Lower bounds from smaller clusters, for charges (+2, +2, −1, −2) of masses (3, 3, 1.5, 1) in a plane

Four point charges move in a continuous plane, with H = Σ pᵢ²/2mᵢ + Σᵢ<ⱼ qᵢqⱼ/rᵢⱼ and ħ = 1. Particles 1 to 4 have charges +2, +2, −1, −2 and masses 3, 3, 1.5, 1. E is the bottom of the spectrum, at zero total momentum, with identical particles symmetric in space. Labels such as 13 name groups of particles. Bound E by splitting H.

Bounds are rounded outwards (lower ones down, upper ones up), with each ν in the sums over pairs rounded down. Gaps, and percentages of them, come from the printed numbers.

If H is split into pieces, E is at least the sum of their ground energies. An attraction −g/r with kinetic energy νk²/2, where the momentum k is conjugate to the separation, has the ground energy −2g²/ν. An isolated pair has ν = 1/mᵢ + 1/mⱼ:
attracting pairs | g | ν | energy alone
13, 23 | 2 | 1 | −8
14, 24 | 4 | 4/3 | −24

Drop the repulsions (12, 34) and divide each particle's kinetic energy equally among its attractions. Rounded down, the pairs get ν₁₃ = ν₂₃ = 0.5; ν₁₄ = ν₂₄ = 2/3, so E ≥ −2[2 × 4/0.5 + 2 × 16/(2/3)] = −128.00. Better, particle 1 gives 0.17 to 13 and 0.83 to 14; 2 gives 0.17 to 23 and 0.83 to 24; 3 gives 0.5 to 13 and 0.5 to 23; 4 gives 0.5 to 14 and 0.5 to 24. Then ν₁₃ = ν₂₃ = 0.39; ν₁₄ = ν₂₄ = 0.7766, and E ≥ −2[2 × 4/0.39 + 2 × 16/0.7766] ≥ −123.44.

At zero total momentum p₁ can be eliminated, and any combination Σcₙpₙ with cⱼ − cᵢ = 1 (and c₁ = 0) is conjugate to the separation of i and j. A semidefinite program picks
k₁₃ = 0.357p₂ + p₃ + 0.231p₄, ν₁₃ = 0.608
k₁₄ = 0.498p₂ + 0.323p₃ + p₄, ν₁₄ = 1.03
k₂₃ = −0.357p₂ + 0.643p₃ − 0.126p₄, ν₂₃ = 0.608
k₂₄ = −0.498p₂ − 0.175p₃ + 0.502p₄, ν₂₄ = 1.03
To three decimals, Σνk² is 0.666p₂² + 0.998p₃² + 1.332p₄² + 0.666p₂·p₃ + 0.666p₂·p₄ + 0.667p₃·p₄, and twice the kinetic energy is 0.667p₂² + p₃² + 1.333p₄² + 0.667p₂·p₃ + 0.667p₂·p₄ + 0.667p₃·p₄. Unrounded, the latter minus the former is positive semidefinite. So E ≥ −2[2 × 4/0.608 + 2 × 16/1.03] ≥ −88.46.

A triple can also keep part of a repulsion. Each takes a positive part of the kinetic form, which fixes its three ν (rounded here, with their shares of the isolated values; the rest of each is spent in triples that lack that pair). Its energy is at least inf (hφ)/φ for its Hamiltonian h and any φ > 0 (Barta). Here log φ is a polynomial of 255 terms in compactified distances, and Bernstein expansions verify the infimum. With optimized shares:
134 (and likewise 234): potential −1.18/r₁₃ − 0.72/r₁₄ + 1/r₃₄, with ν₁₃ = 0.4620 (46%), ν₁₄ = 0.2254 (17%), ν₃₄ = 0.1248 (7.5%). Its pair 13 alone would have −6.028, and the triple is above −6.146.
123: potential −0.82/r₁₃ − 0.82/r₂₃ + 0.6/r₁₂, with ν₁₃ = 0.4071 (41%), ν₂₃ = 0.4071 (41%), ν₁₂ = 0.0346 (5.2%). Its pair 13 alone would have −3.303, and the triple is above −4.983.
124: potential −3.28/r₁₄ − 3.28/r₂₄ + 3.4/r₁₂, with ν₁₄ = 1.088 (82%), ν₂₄ = 1.088 (82%), ν₁₂ = 0.220 (33%). Its pair 14 alone would have −19.78, and the triple is above −23.537.
So E ≥ −2 × 6.146 − 4.983 − 23.537 ≥ −40.82.

From above, 200 correlated Gaussians give E ≤ −36.12, in ball arithmetic. Relative to that energy:
pieces | E ≥ | gap | seconds
pairs, equal shares | −128.00 | 254% | –
pairs, tuned shares | −123.44 | 242% | –
pairs, mixed momenta | −88.46 | 145% | 0.01
triples | −40.82 | 13% | 120
Thus −40.82 ≤ E ≤ −36.12, from the row for triples. Triples close 91% of the gap that pairs leave.

The rest is uncertified. The triples' own trial energies add up to −40.39, so up to about 9.1% of their gap comes from bounding them, and the rest from the splitting. With the repulsions dropped, the best triples would give about −83.9. In the Gaussian state the repulsion is 17.5 (12) and 9.20 (34), or 51% of the pairs' gap of 52.34. Each triple's mean in that state exceeds its bound. The last column is the loss, relative to |E|, of the best splitting without that triple and its copies.
triple | mean | excess, over all copies | loss without it
134 (×2) | −4.619 | 3.054 | 24%
123 | −4.345 | 0.638 | 2.3%
124 | −22.541 | 0.996 | 59%

The relaxations' optimal ⟨1/r⟩, beside the Gaussian state's:
pairs | coupling | pairs' optimum | triples' optimum | Gaussians
12 | +4 | dropped | 4.1 | 4.38
13, 23 | −2 | 13.2 | 7.5 | 6.45
14, 24 | −4 | 15.5 | 9.3 | 9.15
34 | +2 | dropped | 3.5 | 4.60